Testing a local energy checked on a grid for a three-term power-law potential in three dimensions

(a) A particle in three dimensions has H = −∇² + V with V = r³ + r/2 − 10/r (ħ²/2m = 1). E₀ is its lowest energy with angular momentum ℓ = 2. Writing ψ = r²Yf(r), with Y a spherical harmonic, makes f a radial function in 7 dimensions, with ∇²f = f″ + 6f′/r and weight r⁶. Let C be the least value of Hξ/ξ at r = 1/2, 1, 3/2 and 2, where ξ > 0 stands for f and has −ξ′/ξ = 7r/4 + 3/(4r). Prove or refute the claim E₀ ≥ C.
(b) As in (a), with V = 9r³ + r/2 − 10/r and −ξ′/ξ = 3r + 1/r.

Bounds are rounded outwards (lower ones down, upper ones up). Gaps and percentages come from the rounded numbers as printed.

(a) The local energy is r³ + r/2 − 10/r + (49/4 + 15/(4r²)) − (49r²/16 + 21/8 + 9/(16r²)) = r³ − 49r²/16 + r/2 + 77/8 − 10/r + 51/(16r²), with the values
  r = 1/2: 1/8 − 49/64 + 1/4 + 77/8 − 20 + 51/4 = 127/64
  r = 1: 1 − 49/16 + 1/2 + 77/8 − 10 + 51/16 = 5/4
  r = 3/2: 27/8 − 441/64 + 3/4 + 77/8 − 20/3 + 17/12 = 103/64
  r = 2: 8 − 49/4 + 1 + 77/8 − 5 + 51/64 = 139/64
so C = 5/4 = 1.25. But at r = 2/3 it is 8/27 − 49/36 + 1/3 + 77/8 − 15 + 459/64 = 1841/1728, which is lower, so Barta's inequality with ξ does not give C.

For real W(r), integrating ‖f′ + Wf‖² by parts gives H = A†A + U, with A = d/dr + W and U = V + div W − W², where div W = W′ + 6W/r (it is enough to treat f that vanish near r = 0). As A†A ≥ 0, E₀ ≥ inf U, and a number lies under U if the difference can be written with no negative term. With W = br + a/r, U = r³ − b²r² + r/2 + 7b − 2ab − 10/r + (5a − a²)/r², and inf U is largest near a = 0.781 and b = 1.82. For W = 9r/5 + 33/(40r),
  div W = 63/5 + 33/(8r²) and W² = 81r²/25 + 297/100 + 1089/(1600r²)
  U = r³ − 81r²/25 + r/2 + 963/100 − 10/r + 5511/(1600r²)
  r²(U − 13/10) = r⁵ − 81r⁴/25 + r³/2 + 833r²/100 − 10r + 5511/1600 = (r − 7/8)²[(r − 3/2)²(r + 51/100) + (r − 9/5)² + 11r/1600 + 19/400] + (1/128)(r − 5/2)² + r/20480 ≥ 0
so E₀ ≥ 13/10 = 1.3. That exceeds C, so the claim is true here.

Upper bound. The mean energy of any trial state is at least E₀. The state f = e^(−a²r²/2) has ⟨rⁿ⁺²⟩/⟨rⁿ⟩ = (n + 7)/(2a²) and ⟨r⟩ = 16/(5√π·a), and kinetic energy 7a²/2. So ⟨H⟩ = 7a²/2 + 64/(5√π·a³) + 8/(5√π·a) − 32a/(3√π), which has a minimum near a = 1.51, and a = 3/2 gives E₀ ≤ 63/8 + 512/(135√π) + 16/(15√π) − 16/√π < 1.590.

So 1.300 ≤ E₀ ≤ 1.590, a gap of 3.6% of the kinetic energy (8.16). Numerically (uncertified) E₀ ≈ 1.4861. On the same scale the lower bound misses it by 2.3%, and the upper by 1.3%. C = 1.25 lies below the numerical E₀ by 2.9% of that scale.

(b) The local energy is 9r³ + r/2 − 10/r + (21 + 5/r²) − (9r² + 6 + 1/r²) = 9r³ − 9r² + r/2 + 15 − 10/r + 4/r², with the values
  r = 1/2: 9/8 − 9/4 + 1/4 + 15 − 20 + 16 = 81/8
  r = 1: 9 − 9 + 1/2 + 15 − 10 + 4 = 19/2
  r = 3/2: 243/8 − 81/4 + 3/4 + 15 − 20/3 + 16/9 = 1511/72
  r = 2: 72 − 36 + 1 + 15 − 5 + 1 = 48
so C = 19/2 = 9.5. But at r = 2/3 it is 8/3 − 4 + 1/3 + 15 − 15 + 9 = 8, which is lower, so Barta's inequality with ξ does not give C.

With W = br + a/r, U = 9r³ − b²r² + r/2 + 7b − 2ab − 10/r + (5a − a²)/r², and inf U is largest near a = 0.406 and b = 4.09. For W = 4r + 7/(16r),
  div W = 28 + 35/(16r²) and W² = 16r² + 7/2 + 49/(256r²)
  U = 9r³ − 16r² + r/2 + 49/2 − 10/r + 511/(256r²)
  r²(U − 393/40) = 9r⁵ − 16r⁴ + r³/2 + 587r²/40 − 10r + 511/256 = (r − 1/2)²[(r − 5/6)²(9r + 4) + 4(r − 25/24)² + 1/144] + (11/20)(r − 5/8)² ≥ 0
so E₀ ≥ 393/40 > 9.82. That exceeds C, so the claim is true here.

Upper bound. The state f = e^(−a²r²/2) has ⟨rⁿ⁺²⟩/⟨rⁿ⟩ = (n + 7)/(2a²) and ⟨r⟩ = 16/(5√π·a), and kinetic energy 7a²/2. So ⟨H⟩ = 7a²/2 + 576/(5√π·a³) + 8/(5√π·a) − 32a/(3√π), which has a minimum near a = 2.16, and a = 11/5 gives E₀ ≤ 847/50 + 14400/(1331√π) + 8/(11√π) − 352/(15√π) < 10.22.

So 9.82 ≤ E₀ ≤ 10.22, a gap of 2.4% of the kinetic energy (16.5). Numerically (uncertified) E₀ ≈ 10.139. On the same scale the lower bound misses it by 1.9%, and the upper by 0.49%. C = 9.5 lies below the numerical E₀ by 3.9% of that scale.